Boundary terms in a cluster bound for the Hubbard model on the ladder with unequal legs at n = 1

Spin-½ electrons move on an infinite one-dimensional lattice with sites A and B in each cell. Each cell's bonds, with the far end's cell offset in brackets, are of three types:
  α (one leg): A–A(1), with t = 1
  β (the other leg): B–B(1), with t = 0.3
  γ (rungs): A–B, with t = 0.5
Each site has three bonds.

  H = −Σ_bonds t T_ij + Σ_sites (U/2) q_i²,

with T_ij = Σ_σ (c†_iσ c_jσ + h.c.) and q_i = n_i − 1. Here U = 3. There is n = 1 electron per site, and e is the ground-state energy per site.

Take the cluster A0 B0 A1 B1 A2 B2, with sites numbered 1 to 6 in that order. Sites are named by position, so B1 is site B of cell 1. Which equalities between the means of equivalent operators raise its lower bound on e most, starting from equal weights?

Bounds are rounded outwards (lower ones down, upper ones up). Gaps and percentages come from the printed numbers.

Averaging a ground state over the lattice's symmetries keeps its energy and gives equivalent terms equal means. So if a cluster operator h has the same total coefficient, for each type of term, as one cell of H, then 2e = ⟨h⟩, which is at least the lowest level λ of h over all sectors of particle number and Sᶻ. Particle–hole symmetry makes a chemical potential unnecessary. A cluster's means refer to the lowest state of h, or to a mixture if there are several. The cluster has the bonds α 13 35, β 24 46, γ 12 34 56. Equal weights give
  h = −0.5(T_13 + T_35) − 0.15(T_24 + T_46) − (1/6)(T_12 + T_34 + T_56) + 0.5(q_1² + q_2² + q_3² + q_4² + q_5² + q_6²),
and e ≥ −0.5845. The largest sector has 400 states. Some of the means that should agree are (uncertified)
  q_1² 0.255, q_3² 0.345;
  T_12 0.648, T_34 0.157.

Upper bounds come from trial states. Uncorrelated sites, filled at random so as to minimize just the on-site terms, have energy 0. A Hartree–Fock state in a doubled cell (local spins up to 0.46, hardly any net spin) gives e ≤ −0.3866. Matrix-product states of bond dimension 16, 40 and 100 give e ≤ −0.4227, −0.4303 and −0.4318. A gap is the distance from a lower bound to −0.4318, relative to the energy 0.4318 gained over the uncorrelated sites.

If operators F and G are equivalent in the lattice, a multiple of F − G may be added to h, and the best one forces ⟨F⟩ = ⟨G⟩. Below, operators are averaged over the permutations generated by (1 5)(2 6). We write S_i for the spin at i, X_ij = Σ_σ (c†_iσ c_jσ + h.c.)(n_i,−σ − ½), Y_ij = Σ_σ (c†_iσ c_jσ + h.c.)(n_i,−σ − n_j,−σ)², S_ij = ½ c†_i σ c_j + h.c. (σ being the Pauli matrices) and R_kij = c†_k↑ c†_k↓ (c_i↓ c_j↑ + c_j↓ c_i↑) + h.c. For the five types of operator whose means disagree most, among simple ones on up to three orbitals, imposing just the most violated relation gives
  T_12 − T_34, with mean 0.491: e ≥ −0.5718;
  Y_12 − Y_34, with mean 0.405: e ≥ −0.5698;
  q_3² T_12 − q_1² T_34, with mean 0.200: e ≥ −0.5647;
  S_3·S_4 − S_1·S_2, with mean 0.201: e ≥ −0.5619;
  S_4·S_23 − S_2·S_14, with mean 0.139: e ≥ −0.5804.
Each step below makes such trials and keeps the best, reoptimizing all coefficients. An arrow is a translation, and ~ another symmetry.
step | F | G | their sites | ⟨F⟩, ⟨G⟩ before | both after | lower bound | its rise as a share of the starting gap
1 | S_3·S_4 | S_1·S_2 | A1 B1 → A0 B0 | −0.052, −0.253 | −0.148 | −0.5619 | 15%
2 | q_3² T_12 | q_1² T_34 | A1 A0 B0 ~ A0 A1 B1 | 0.203, 0.036 | 0.075 | −0.5487 | 8.6%
3 | q_1² S_2·S_4 | q_3² S_2·S_4 | A0 B0 B1 ~ A1 B0 B1 | −0.083, −0.139 | −0.089 | −0.5304 | 12%
4 | X_41 | X_23 | B1 A0 ~ B0 A1 | 0.087, 0.043 | 0.070 | −0.5260 | 2.9%
5 | q_4² T_13 | q_2² T_13 | B1 A0 A1 ~ B0 A0 A1 | 0.137, 0.085 | 0.097 | −0.5211 | 3.2%
6 | Y_12 | Y_34 | A0 B0 → A1 B1 | 0.268, 0.158 | 0.217 | −0.5192 | 1.2%
7 | q_3² | q_1² | A1 → A0 | 0.312, 0.248 | 0.285 | −0.5144 | 3.1%
8 | T_12 | T_34 | A0 B0 → A1 B1 | 0.372, 0.309 | 0.369 | −0.5124 | 1.3%
9 | S_2·S_14 | S_4·S_23 | B0 A0 B1 ~ B1 B0 A1 | −0.011, −0.056 | −0.050 | −0.5109 | 1.0%
10 | R_123 | R_314 | A0 B0 A1 ~ A1 A0 B1 | 0.115, 0.097 | 0.093 | −0.5094 | 1.0%
11 | q_3² S_1·S_4 | q_1² S_2·S_3 | A1 A0 B1 ~ A0 B0 A1 | 0.007, −0.009 | −0.002 | −0.5086 | 0.5%
12 | q_4² | q_2² | B1 → B0 | 0.117, 0.106 | 0.109 | −0.5071 | 1.0%

At step 2 the largest mismatch, 0.257 between T_12 and T_34, would have gained 0.0039, against 0.0132 for the one kept. Steps 1, 2, 3, 4, 5, 6, 9, 10 and 11 bring in operators that h did not contain. Rounded to three decimals, the final certificate adds to h
  −0.004(S_3·S_4 − S_1·S_2) + 0.079(q_3² T_12 − q_1² T_34) + 0.641(q_1² S_2·S_4 − q_3² S_2·S_4) + 0.548(X_41 − X_23) + 0.132(q_4² T_13 − q_2² T_13) − 0.104(Y_12 − Y_34) + 0.564(q_3² − q_1²) + 0.282(T_12 − T_34) + 0.177(S_2·S_14 − S_4·S_23) + 0.251(R_123 − R_314) + 0.226(q_3² S_1·S_4 − q_1² S_2·S_3) + 0.576(q_4² − q_2²).
With 0, 1, 2, … electrons the lowest levels are about 3.00, 1.14, −0.21, −0.66, −0.92, −1.014, −1.014, −1.014, −0.92, −0.66, −0.21, 1.14, 3.00. The proved minimum gives e ≥ −1.0143/2 ≥ −0.5072. A separate certificate, not shown, has less rounded coefficients, and its own minimum over all particle numbers gives −0.5071.

Optimizing the weights of H's terms imposes 3 relations and gives −0.5329. Whole families, with P_ij = c†_i↑ c†_i↓ c_j↓ c_j↑ + h.c., add to that:
family | more relations | lower bound | share of that gap closed
+ X_ij | 2 | −0.5140 | 19%
+ q_k² S_i·S_j | 6 | −0.5187 | 14%
+ S_i·S_j | 2 | −0.5226 | 10%
+ q_k² T_ij | 4 | −0.5270 | 5.8%
+ S_k·S_ij | 2 | −0.5274 | 5.4%
+ R_kij | 2 | −0.5290 | 3.9%
+ q_k T_ij | 2 | −0.5312 | 1.7%
+ P_ij | 2 | −0.5314 | 1.5%
+ Y_ij | 1 | −0.5315 | 1.4%
+ q_i q_j | 2 | −0.5319 | 1.0%
+ q_i² q_j² | 2 | −0.5328 | 0.1%
+ the families on up to two orbitals together | 11 | −0.5119 | 21%
+ the families on up to three orbitals together | 27 | −0.5035 | 29%
The first eight families' largest mismatches at the optimized weights are X_41 0.091 against X_23 0.004; q_1² S_3·S_4 0.014 against q_3² S_1·S_2 −0.056; S_3·S_4 −0.082 against S_1·S_2 −0.215; q_2² T_34 0.054 against q_4² T_12 0.024; S_2·S_14 0.010 against S_4·S_23 −0.095; R_123 0.139 against R_314 0.113; q_3 T_14 −0.113 against q_1 T_23 −0.139; P_23 −0.002 against P_14 −0.009.
The last row took 1 s from a warm start, and the twelve chosen relations reach 96% of its gain over their starting point.

The gap 0.0717 of the best bound splits among the terms of H by the difference of their uncertified means:
term | coefficient per site | mean in the bound | in the best trial state | part of the gap
q_i² on A | 0.75 | 0.287 | 0.272 | −0.011
q_i² on B | 0.75 | 0.100 | 0.075 | −0.019
T_ij on α bonds | −0.5 | 1.217 | 1.034 | 0.092
T_ij on β bonds | −0.15 | 0.672 | 0.426 | 0.037
T_ij on γ bonds | −0.25 | 0.334 | 0.442 | −0.027

Result: −0.5035 ≤ e ≤ −0.4318, a gap of 17%. The lower bound comes from adding the families on up to three orbitals together, by a separate certificate that is not shown. The best mean-field energy found, −0.3866, is too high by 0.0452 to 0.1169.